Seven quantum particles joined as a network of 10 bonds: bounds from springs

Seven distinguishable particles of mass 1 move in the three-dimensional continuum at zero total momentum. They are bonded along 12, 14, 15, 23, 25, 34, 35, 45, 56, 57, and H = Σpᵢ²/2mᵢ + Σ_bonds v(r), with ħ = 1. Bound the ground-state energy E for v = ln r and v = r⁴.

Bounds are rounded outwards (lower ones down, upper ones up), and the constants in their formulas in the safe direction. Percentages come from the printed numbers.

If the kinetic energy is at least Σap², with each p conjugate to its bond, then E is at least the sum of the lowest levels e(a) of ap² + v. The naive split divides each particle's 1/2m equally among its bonds. Any springs kr²/2 on the bonds give a split that wastes nothing: if their ground state has ⟨r²⟩ = (3/2)D on a bond, then a = kD²/2 and p = Σₗ⟨rₗ·r⟩pₗ/⟨r²⟩ (optimized Hall–Post). In the tables D, a and e are rounded down in turn, and sums count each bond of a row. For k = 1 the normal modes' z = ω² solve (z − 1)²(z − 3)²(z − 5)(z − 7) = 0, and are 1, 1, 3, 3, 5, 7, so Σω = ΣD ≈ 10.35.
bonds | naive a | D | a
12, 14, 23, 34 | 1/6 + 1/6 = 1/3 | 1.02456 | 0.52486
15, 25, 35, 45 | 1/6 + 1/12 = 1/4 | 0.92477 | 0.42759
56, 57 | 1/12 + 1/2 = 7/12 | 1.27429 | 0.81190

For v = ln r, scaling gives e(a) ≥ 1.04433 + (ln a)/2. The best springs obey k ∝ 1/D, solved by iteration (0.06 s) and rounded.
bond | naive e | e at k = 1 | tuned k | D | a | e
12 (×4) | 0.4950 | 0.7220 | 0.89 | 1.06805 | 0.50762 | 0.7053
15 (×4) | 0.3511 | 0.6195 | 1 | 0.95134 | 0.45252 | 0.6478
56 (×2) | 0.7748 | 0.9401 | 0.58 | 1.64290 | 0.78274 | 0.9218
Summing over bonds gives E ≥ 4.9340 (naive), 7.2462 (k = 1) and 7.2560 (tuned k). Parabolas α + 0.491 kr²/2 that touch v lie above it, so envelope theory gives Σα + (3/2)Σω ≤ −0.6656 + 14.2702 × √0.491, and E ≤ 9.3338. A Gaussian with variances sD has ⟨H⟩ ≤ 3.5676/s + 5 ln s + 4.1766, so E ≤ 7.4889 at s = 0.714. Write it as exp(−ρ²/4s). Any function of this hyperradius ρ sees at most −0.79280∇² + 10 ln ρ − 9.9923 in 18 dimensions, the operator that reproduces those terms, so E ≤ 7.4429.
Thus 7.2560 ≤ E ≤ 7.4429. Relative to ⟨T⟩ = 5, the three splits fall short by 50%, 3.9% and 3.7%, and the envelope misses by 38%. Tuning the springs closes 5% of the gap left at k = 1.

For v = r⁴, scaling gives e(a) ≥ 3.79967 a^(2/3). The best springs obey k ∝ D, solved by iteration (0.06 s) and rounded.
bond | naive e | e at k = 1 | tuned k | D | a | e
12 (×4) | 1.826 | 2.47234 | 0.87 | 1.11262 | 0.53849 | 2.51495
15 (×4) | 1.507 | 2.15657 | 0.79 | 1.01950 | 0.41055 | 2.09889
56 (×2) | 2.652 | 3.30684 | 1 | 1.28384 | 0.82412 | 3.33994
Summing over bonds gives E ≥ 18.636 (naive), 25.12932 (k = 1) and 25.13524 (tuned k). Parabolas α + 3.9 kr²/2 that touch v lie below it, so envelope theory gives Σα + (3/2)Σω ≥ −7.153 + 14.491 × √3.9, and E ≥ 21.464. A Gaussian with variances sD has ⟨H⟩ ≤ 3.6230/s + 186.09 s², so E ≤ 25.453 at s = 0.214. Functions of its hyperradius see at most −0.80512∇² + 0.51692 ρ⁴ in 18 dimensions, so E ≤ 25.369.
Thus 25.13524 ≤ E ≤ 25.369. Relative to the best upper bound, the three splits fall short by 27%, 0.94% and 0.92%, and the envelope misses by 15%. Tuning the springs closes 2% of the gap left at k = 1.